Frustration among eight commuting Pauli strings on four qubits

Each site has a spin ½ with Pauli matrices X, Y, Z, and a string is a product of these. Using the relations among its commuting terms, find the lowest eigenvalue E₀ of
  (a) H = −3Y₁Y₂ + 3Y₁Y₃ + 2Y₁Y₄ − 3Y₂Y₃ − Y₂Y₄ + Y₃Y₄ − 2X₁Z₂Z₃Z₄ − 3Z₁Z₂Z₃X₄
  (b) H = −3Y₁Y₂ − 2Y₁Y₃ − 2Y₁Y₄ + 5Y₂Y₃ − 4Y₂Y₄ + 4Y₃Y₄ + 4Z₁X₂X₃Z₄ − 3Z₁Z₂Z₃Z₄
  (c) H = −5Y₁Y₂ − 2Y₁Y₃ + 3Y₁Y₄ + 4Y₂Y₃ − 5Y₂Y₄ − 2Y₃Y₄ − 4X₁Z₂X₃Z₄ − 5Z₁X₂X₃Z₄
  (d) H = −Y₁Y₂ − 2Y₁Y₃ − 2Y₁Y₄ − 2Y₂Y₃ − Y₂Y₄ + Y₃Y₄ − Z₁X₂X₃X₄ + X₁X₂Z₃X₄

(a) Give each string the sign that H favours: g₁ = Y₁Y₂, g₂ = −Y₁Y₃, g₃ = −Y₁Y₄, g₄ = Y₂Y₃, g₅ = Y₂Y₄, g₆ = −Y₃Y₄, g₇ = X₁Z₂Z₃Z₄, g₈ = Z₁Z₂Z₃X₄. With the projectors uₖ = (1 − gₖ)/2,
  H = −18 + 6u₁ + 6u₂ + 4u₃ + 6u₄ + 2u₅ + 2u₆ + 4u₇ + 6u₈.

Where a product is −1, at least one factor is −1. Among the frustrated products are
  g₁g₂g₄ = (−Y₂Y₃)(Y₂Y₃) = −1, so u₁ + u₂ + u₄ ≥ 1
  g₁g₃g₅ = (−Y₂Y₄)(Y₂Y₄) = −1, so u₁ + u₃ + u₅ ≥ 1
  g₂g₃g₆ = (Y₃Y₄)(−Y₃Y₄) = −1, so u₂ + u₃ + u₆ ≥ 1
  g₃g₇g₈ = (−Z₁Z₂Z₃X₄)(Z₁Z₂Z₃X₄) = −1, so u₃ + u₇ + u₈ ≥ 1
  g₄g₅g₆ = (Y₃Y₄)(−Y₃Y₄) = −1, so u₄ + u₅ + u₆ ≥ 1
With weights 5, 1, 1, 2 and 1 they add up to 6u₁ + 6u₂ + 4u₃ + 6u₄ + 2u₅ + 2u₆ + 2u₇ + 2u₈ ≥ 10. No coefficient exceeds H's, so E₀ ≥ −18 + 10 = −8.

The strings g₁, g₂, g₃ and g₇ are independent, so some state has g₁ = g₂ = g₇ = 1, g₃ = −1. In it
  g₄ = −g₁g₂ = −1
  g₅ = −g₁g₃ = 1
  g₆ = −g₂g₃ = 1
  g₈ = −g₃g₇ = 1
It pays for g₃ and g₄, and has energy −18 + 4 + 6 = −8. The bounds meet, so E₀ = −8.

(b) Let g₁ = Y₁Y₂, g₂ = Y₁Y₃, g₃ = Y₁Y₄, g₄ = −Y₂Y₃, g₅ = Y₂Y₄, g₆ = −Y₃Y₄, g₇ = −Z₁X₂X₃Z₄, g₈ = Z₁Z₂Z₃Z₄. Then
  H = −27 + 6u₁ + 4u₂ + 4u₃ + 10u₄ + 8u₅ + 8u₆ + 8u₇ + 6u₈.

Among the frustrated products are
  g₂g₃g₆ = (Y₃Y₄)(−Y₃Y₄) = −1, so u₂ + u₃ + u₆ ≥ 1
  g₄g₇g₈ = (−Z₁Z₂Z₃Z₄)(Z₁Z₂Z₃Z₄) = −1, so u₄ + u₇ + u₈ ≥ 1
With weights 4 and 6 they add up to 4u₂ + 4u₃ + 6u₄ + 4u₆ + 6u₇ + 6u₈ ≥ 10, so E₀ ≥ −27 + 10 = −17.

The strings g₁, g₂, g₃ and g₇ are independent, so some state has g₁ = g₃ = g₇ = 1, g₂ = −1. In it
  g₄ = −g₁g₂ = 1
  g₅ = g₁g₃ = 1
  g₆ = −g₂g₃ = 1
  g₈ = g₁g₂g₇ = −1
It pays for g₂ and g₈, and has energy −27 + 4 + 6 = −17. The bounds meet, so E₀ = −17.

(c) Let g₁ = Y₁Y₂, g₂ = Y₁Y₃, g₃ = −Y₁Y₄, g₄ = −Y₂Y₃, g₅ = Y₂Y₄, g₆ = Y₃Y₄, g₇ = X₁Z₂X₃Z₄, g₈ = Z₁X₂X₃Z₄. Then
  H = −30 + 10u₁ + 4u₂ + 6u₃ + 8u₄ + 10u₅ + 4u₆ + 8u₇ + 10u₈.

Among the frustrated products are
  g₁g₂g₄ = (Y₂Y₃)(−Y₂Y₃) = −1, so u₁ + u₂ + u₄ ≥ 1
  g₁g₃g₅ = (−Y₂Y₄)(Y₂Y₄) = −1, so u₁ + u₃ + u₅ ≥ 1
  g₄g₅g₆ = (−Y₃Y₄)(Y₃Y₄) = −1, so u₄ + u₅ + u₆ ≥ 1
With weights 4, 6 and 4 they add up to 10u₁ + 4u₂ + 6u₃ + 8u₄ + 10u₅ + 4u₆ ≥ 14, so E₀ ≥ −30 + 14 = −16.

The strings g₁, g₂, g₃ and g₇ are independent, so some state has g₁ = g₂ = g₇ = 1, g₃ = −1. In it
  g₄ = −g₁g₂ = −1
  g₅ = −g₁g₃ = 1
  g₆ = −g₂g₃ = 1
  g₈ = g₁g₇ = 1
It pays for g₃ and g₄, and has energy −30 + 6 + 8 = −16. The bounds meet, so E₀ = −16.

(d) Let g₁ = Y₁Y₂, g₂ = Y₁Y₃, g₃ = Y₁Y₄, g₄ = Y₂Y₃, g₅ = Y₂Y₄, g₆ = −Y₃Y₄, g₇ = Z₁X₂X₃X₄, g₈ = −X₁X₂Z₃X₄. Then
  H = −11 + 2u₁ + 4u₂ + 4u₃ + 4u₄ + 2u₅ + 2u₆ + 2u₇ + 2u₈.

Among the frustrated products are
  g₂g₃g₆ = (Y₃Y₄)(−Y₃Y₄) = −1, so u₂ + u₃ + u₆ ≥ 1
  g₂g₇g₈ = (X₁X₂Z₃X₄)(−X₁X₂Z₃X₄) = −1, so u₂ + u₇ + u₈ ≥ 1
With weights 2 and 2 they add up to 4u₂ + 2u₃ + 2u₆ + 2u₇ + 2u₈ ≥ 4, so E₀ ≥ −11 + 4 = −7.

The strings g₁, g₂, g₃ and g₇ are independent, so some state has g₁ = g₂ = g₃ = g₇ = 1. In it
  g₄ = g₁g₂ = 1
  g₅ = g₁g₃ = 1
  g₆ = −g₂g₃ = −1
  g₈ = −g₂g₇ = −1
It pays for g₆ and g₈, and has energy −11 + 2 + 2 = −7. The bounds meet, so E₀ = −7.